Three lower bounds compared for a sech-type well in two-dimensional hyperbolic space

A particle in two-dimensional hyperbolic space of curvature −1 has H = −∇² + V with V = sech²r − 8 sech⁶r (ħ²/2m = 1), where r is the distance from a fixed point. E₀ is its lowest energy. Bound E₀ by a solvable potential, by a factorization and by Temple's inequality.

Bounds are rounded outwards (lower ones down, upper ones up), and energy variances are rounded up. Gaps, percentages and ratios of misses come from the rounded numbers as printed.

The ground state has no node, so work among radial states. Here ∇²ψ = ψ″ + ψ′ coth r, with weight sinh r. Put y = sech²r ∈ (0, 1], so that y′ = −2y tanh r, tanh²r = 1 − y and V = y − 8y³.

The Pöschl–Teller potential V₀ = −117y/16 has levels eₙ = 1/4 − (7/4 − 2n)² for n < 7/8, and a continuum from 1/4. Since
  V − V₀ = 133y/16 − 8y³ = y(1 − y)(8 + 8y) + 5y/16 ≥ 0
min–max gives E₀ ≥ −45/16.

For real W(r), integrating ‖ψ′ + Wψ‖² by parts gives H = A†A + U, with A = d/dr + W and U = V + div W − W², where div W = W′ + W coth r. As A†A ≥ 0, E₀ ≥ inf U, and a number lies under U if the difference can be written with no negative term. With W = (a + by) tanh r, U = a − a² + (a² − 2ab + a − b + 1)y + (2ab − b² + 3b)y² + (b² − 8)y³, and inf U is largest near a = 1.04 and b = 2.14. For W = (17/16 + 17y/8) tanh r,
  div W = 17/16 − 17y/16 + 51y²/8 and W² = 289/256 + 867y/256 − 289y³/64
  U = −17/256 − 883y/256 + 51y²/8 − 223y³/64
  U + 2/3 = 461/768 − 883y/256 + 51y²/8 − 223y³/64 = (y − 2/5)²(287/80 − 223y/64) + (2521/96000 − 139y/6400) ≥ 0
so E₀ ≥ −2/3 > −0.667.

Let E₁ be the bottom of the rest of the spectrum in this sector. The Pöschl–Teller potential V₀ = −35y/4 has levels eₙ = 1/4 − (2 − 2n)² for n < 1, and a continuum from 1/4. Since
  V − V₀ = 39y/4 − 8y³ = y(1 − y)(8 + 8y) + 7y/4 ≥ 0
min–max gives E₁ ≥ 1/4. If E₁ ≥ ρ, then (H − E₀)(H − ρ) ≥ 0, so a state of mean energy η < ρ and variance σ² gives Temple's bounds η − σ²/(ρ − η) ≤ E₀ ≤ η.

For ψ = (1 + 3y)φ with φ = sech r, (H + 1)ψ = (1 − 12y + 39y² − 8y³ − 24y⁴)φ. Averaging over the normalized φ², ⟨yⁿ⁺¹⟩/⟨yⁿ⟩ = (2n + 1)/(2n + 3), so ⟨y⟩ = 1/3, ⟨y²⟩ = 1/5, ⟨y³⟩ = 1/7, ⟨y⁴⟩ = 1/9, ⟨y⁵⟩ = 1/11, ⟨y⁶⟩ = 1/13, ⟨y⁷⟩ = 1/15 and ⟨y⁸⟩ = 1/17. Then
  ‖ψ‖² = ⟨1 + 6y + 9y²⟩ = 1 + 2 + 9/5 = 24/5
  (ψ, (H + 1)ψ) = ⟨1 − 9y + 3y² + 109y³ − 48y⁴ − 72y⁵⟩ = 1 − 3 + 3/5 + 109/7 − 16/3 − 72/11 = 2648/1155
  ‖(H + 1)ψ‖² = ⟨1 − 24y + 222y² − 952y³ + 1665y⁴ − 48y⁵ − 1808y⁶ + 384y⁷ + 576y⁸⟩ = 1 − 8 + 222/5 − 136 + 185 − 48/11 − 1808/13 + 128/5 + 576/17 = 5936/2431
so η = −1 + (2648/1155)/(24/5) = −362/693 and σ² = (5936/2431)/(24/5) − (331/693)² < 0.281. Thus E₀ ≥ −362/693 − 0.281/(1/4 + 362/693) > −0.887.

So −0.667 ≤ E₀ ≤ −0.522, a gap of 18% of the binding energy (0.790 below the continuum at 1/4). Numerically (uncertified) E₀ ≈ −0.5404. On the same scale the lower bounds −2.813, −0.667 and −0.887 miss it by 288%, 16% and 44%, and the upper by 2.3%. Here the factorization comes 0.3466/0.1266 ≈ 2.7 times closer than Temple's inequality.